Two qubits with XX coupling, and one mode with transverse coupling

With Pauli matrices X, Y, Z and an untruncated oscillator a, in units of a's quantum,
H = 0.5(Z₁ + Z₂) + 0.5X₁X₂ + a†a + (0.5X₁ + 0.25X₂)(a + a†).
Bound the ground energy E from below, by sums of squares and by constraints on the ground state's moments.

Bounds are rounded outwards (lower ones down, upper ones up). Gaps and percentages come from the printed numbers.

H is real and commutes with Z₁Z₂(−1)^(a†a). A Ritz state with up to 8 quanta gives E ≤ −1.21779620, which is S ≈ 0.0998 below the uncoupled level at −1.118. Dropping the square A†A with A = 0.5X₁ + 0.25X₂ + a leaves −0.3125 + 0.5(Z₁ + Z₂) + 0.25X₁X₂, so E ≥ −1.3433, a gap of 1.3 S.

Any other squares A†A may be dropped too, if what remains acts on the qubits alone. Letting A combine a, a† and qubit operators of the same symmetry gives −1.2193, closing 99% of that gap. Further terms in A, the best pair first, with the runners-up in brackets:
Z₁a and Z₁a†: −1.21791, 99.9% closed (in their place, the pair with X₁X₂a would reach about −1.21792 and that with Z₁Z₂a −1.21793).

Pruned and rounded, such a certificate is H = R + Σ Qᵢⱼvᵢ†vⱼ, with Q positive semidefinite and given by its lower triangle:
v = (X₁, iY₁, X₂, iY₂, iZ₁Y₂, a, a†, Z₁a),
Q = [0.463; −0.243, 0.148; 0.276, −0.155, 0.171; −0.265, 0.16, −0.169, 0.175; −0.134, 0.081, −0.085, 0.088, 0.045; 0.371, −0.085, 0.164, −0.093, −0.047, 0.946; 0.129, −0.085, 0.086, −0.093, −0.047, 0, 0.053; 0, 0, 0, 0, 0, 0, 0, 0.001].
Expanding reproduces H's terms with oscillators, here up to adjoints:
X₁a: 0.371 + 0.129 = 0.5
X₂a: 0.164 + 0.086 = 0.25
a†a: 0.946 + 0.053 + 0.001 = 1
iY₁a: 0.085 − 0.085 = 0
iY₂a: 0.093 − 0.093 = 0
iZ₁Y₂a: 0.047 − 0.047 = 0
What remains is R = −1.055 − 0.162(Z₁ − Z₂) − 0.052(X₁X₂ + Y₁Y₂) − 0.17Z₁Z₂, whose lowest eigenvalue gives E ≥ −1.226. This short version closes 93% of the first gap.

Allowing every A that is linear in the oscillator is the same as minimizing ⟨H⟩ over moments of degree 2 with all ⟨A†A⟩ ≥ 0, and gives −1.21779642. An eigenstate also has ⟨[H, O]⟩ = 0.
A ground state has ⟨O†[H, O]⟩ ≥ 0 as well, since O cannot lower its energy. One case limits the fourth moment:
O = a²: ⟨X₁a†²a + 0.5X₂a†²a + 2a†²a²⟩ ≤ 0.

In the table O runs over the products whose commutator fits the degree, and ⟨Oᵢ†[H, Oⱼ]⟩ is a positive matrix.
constraints | moments | lower bound | gap/S | time
degree 2: squares | 27 | −1.21779642 | 2.2e-6 | 10 ms
and [H, O] | 27 | −1.21779637 | 1.7e-6 | 20 ms
and O†[H, O] | 27 | −1.21779635 | 1.5e-6 | 40 ms
degree 4: squares alone | 65 | −1.21779642 | 2.2e-6 | 30 ms
and O†[H, O] for O = a² | 65 | −1.21779635 | 1.5e-6 | 30 ms
and [H, O] | 65 | −1.21779628 | 8.0e-7 | 30 ms
and O†[H, O] | 65 | −1.21779621* | 1.0e-7 | 80 ms
*Proved, but the solver was too inaccurate to tell whether these constraints give more.
Squares of degree 4 alone gain nothing, as their quartic terms cannot cancel. The solver's residuals are bounded with the ground state's ‖aᵏψ‖ ≤ 0.75ᵏ, which follows from taking those powers for O. Maximizing ⟨H⟩ under the last row's constraints gives E ≤ −1.2177962 with no trial state.

With ⟨H⟩ held below the Ritz bound, the sixth row encloses these moments of the equal mixture of ground states:
moment | first row's optimum (uncertified) | proved
⟨Z₁⟩ | −0.839 | [−0.8395, −0.8394]
⟨Z₂⟩ | −0.929 | [−0.9295, −0.9294]
⟨X₁X₂⟩ | −0.330 | [−0.3299, −0.3298]
⟨X₁a⟩ | −0.227 | [−0.2269, −0.2268]
⟨X₂a⟩ | −0.008 | [−0.0082, −0.0081]
⟨a²⟩ | 0.115 | [0.1154, 0.1155]
⟨a†a⟩ | 0.063 | [0.0625, 0.0626]